The Neumann gap of a polyomino of 19 squares

· · · · · · A · ·
· · B · C D E · ·
F G H I J K L M N
· O · · · P · · ·
· Q R S · · · · ·

With ∂ψ/∂n = 0 on the boundary of these 19 unit squares, the continuum −∇² has λ₁ = 0. Bound λ₂. Refine the bounds with high-order elements.

Bounds are rounded outwards (lower ones down, upper ones up). Widths come from the printed bounds.

Let m be the mean of ψ on a square. Over adjacent pairs, Σ(m − m′)² ≤ ∫|∇ψ|², and the variance within the squares is at most ∫|∇ψ|²/π². Adding the variances between and within them gives 1/λ₂ ≤ 1/a + 1/π², where a is the gap of the squares' graph Laplacian.

Dropping DK and EL leaves a tree. Join every pair of squares by its path. By Cauchy–Schwarz, 19/a is at most the largest total length of the paths through one link.

link | smaller side | sizes | each side's summed distances to it | total length
IJ | BFGHIOQRS | 9, 10 | 26, 22 | 9×10 + 10×26 + 9×22 = 548
HI | BFGHOQRS | 8, 11 | 18, 32 | 8×11 + 11×18 + 8×32 = 542
GH | FGOQRS | 6, 13 | 11, 44 | 6×13 + 13×11 + 6×44 = 485
JK | KLMNP | 5, 14 | 7, 45 | 5×14 + 14×7 + 5×45 = 393
GO | OQRS | 4, 15 | 6, 58 | 4×15 + 15×6 + 4×58 = 382
CJ | ACDE | 4, 15 | 6, 47 | 4×15 + 15×6 + 4×47 = 338
OQ | QRS | 3, 16 | 3, 73 | 3×16 + 16×3 + 3×73 = 315
CD | ADE | 3, 16 | 3, 62 | 3×16 + 16×3 + 3×62 = 282
KL | LMN | 3, 16 | 3, 60 | 3×16 + 16×3 + 3×60 = 276
QR | RS | 2, 17 | 1, 89 | 2×17 + 17×1 + 2×89 = 229
DE | AE | 2, 17 | 1, 78 | 2×17 + 17×1 + 2×78 = 207
LM | MN | 2, 17 | 1, 76 | 2×17 + 17×1 + 2×76 = 203
RS | S | 1, 18 | 0, 106 | 18 + 106 = 124
AE | A | 1, 18 | 0, 95 | 18 + 95 = 113
MN | N | 1, 18 | 0, 93 | 18 + 93 = 111
FG | F | 1, 18 | 0, 67 | 18 + 67 = 85
KP | P | 1, 18 | 0, 65 | 18 + 65 = 83
BH | B | 1, 18 | 0, 60 | 18 + 60 = 78

So a ≥ 19/548 and λ₂ ≥ 0.0345. The full Laplacian has the diagonal (1, 1, 2, 3, 3, 1, 3, 3, 2, 3, 4, 3, 2, 1, 2, 1, 2, 2, 1). With 0.0545 taken off it, the pivots are 0.946, 0.946, 1.95, 2.43, 1.48, 0.946, 1.89, 1.36, 1.21, 1.47, 2.32, 1.41, 1.23, 0.135, 0.835, −1.16, 1.13, 1.06, 0.00054. Only P's is negative, so a > 0.0545 and λ₂ ≥ 0.0542. From above, try a bilinear ψ with these corner values:

  ·   ·   ·   ·   ·   · −13 −12   ·   ·
  ·   ·   6   7  −8  −9 −12 −12   ·   ·
 13  12   8   5  −5  −9 −11 −13 −15 −15
 13  13  11   3  −3  −9 −11 −13 −15 −15
  ·  16  17  20  21 −11 −10   ·   ·   ·
  ·  18  19  20  21   ·   ·   ·   ·   ·

Summed from A to S, ∫|∇ψ|² = (4 + 22 + 60 + 40 + 10 + 4 + 82 + 208 + 400 + 160 + 24 + 24 + 24 + 0 + 132 + 12 + 30 + 34 + 6)/6 = 638/3, ∫ψ² = (5404 + 1528 + 2190 + 3802 + 5188 + 5854 + 4396 + 1738 + 196 + 1600 + 3612 + 5196 + 7068 + 8100 + 7374 + 3786 + 11040 + 13012 + 15132)/36 = 26554/9 and ∫ψ = −7/4. Without its mean, ψ gives λ₂ ≤ 0.0721. On triangles of diameter h, Crouzeix–Raviart elements with Liu's correction, and conforming linear ones, give these lower and upper bounds:

h | edges | lower | upper | width/upper | time
1 | 132 | 0.0582 | 0.0730 | 20% | 7 ms
1/2 | 492 | 0.0621 | 0.0683 | 9.1% | 10 ms
1/4 | 1896 | 0.0639 | 0.0664 | 3.8% | 30 ms
1/8 | 7440 | 0.06462 | 0.06559 | 1.5% | 0.2 s (also bounding λ₃ to λ₆)

The finest mesh also proves λ₃ ≥ ρ = 0.278. For a normalized trial state u of energy Λ < ρ and a field σ with div σ = −Λu and σ·n = 0 on the walls, let η² = ∫|σ − ∇u|². Lehmann–Goerisch gives 1/λ₂ ≤ 1/Λ + ρη²/(Λ²(ρ − Λ)).

degree | triangles | η² | lower | upper Λ | width/upper | time
2 | 76 | 0.0020 | 0.0639 | 0.06652 | 3.9% | 10 ms
3 | 316, graded | 2.44×10⁻⁵ | 0.065087 | 0.0651197 | 0.050% | 30 ms
4 | 556, graded | 7.1×10⁻⁷ | 0.06510152 | 0.06510245 | 0.0014% | 90 ms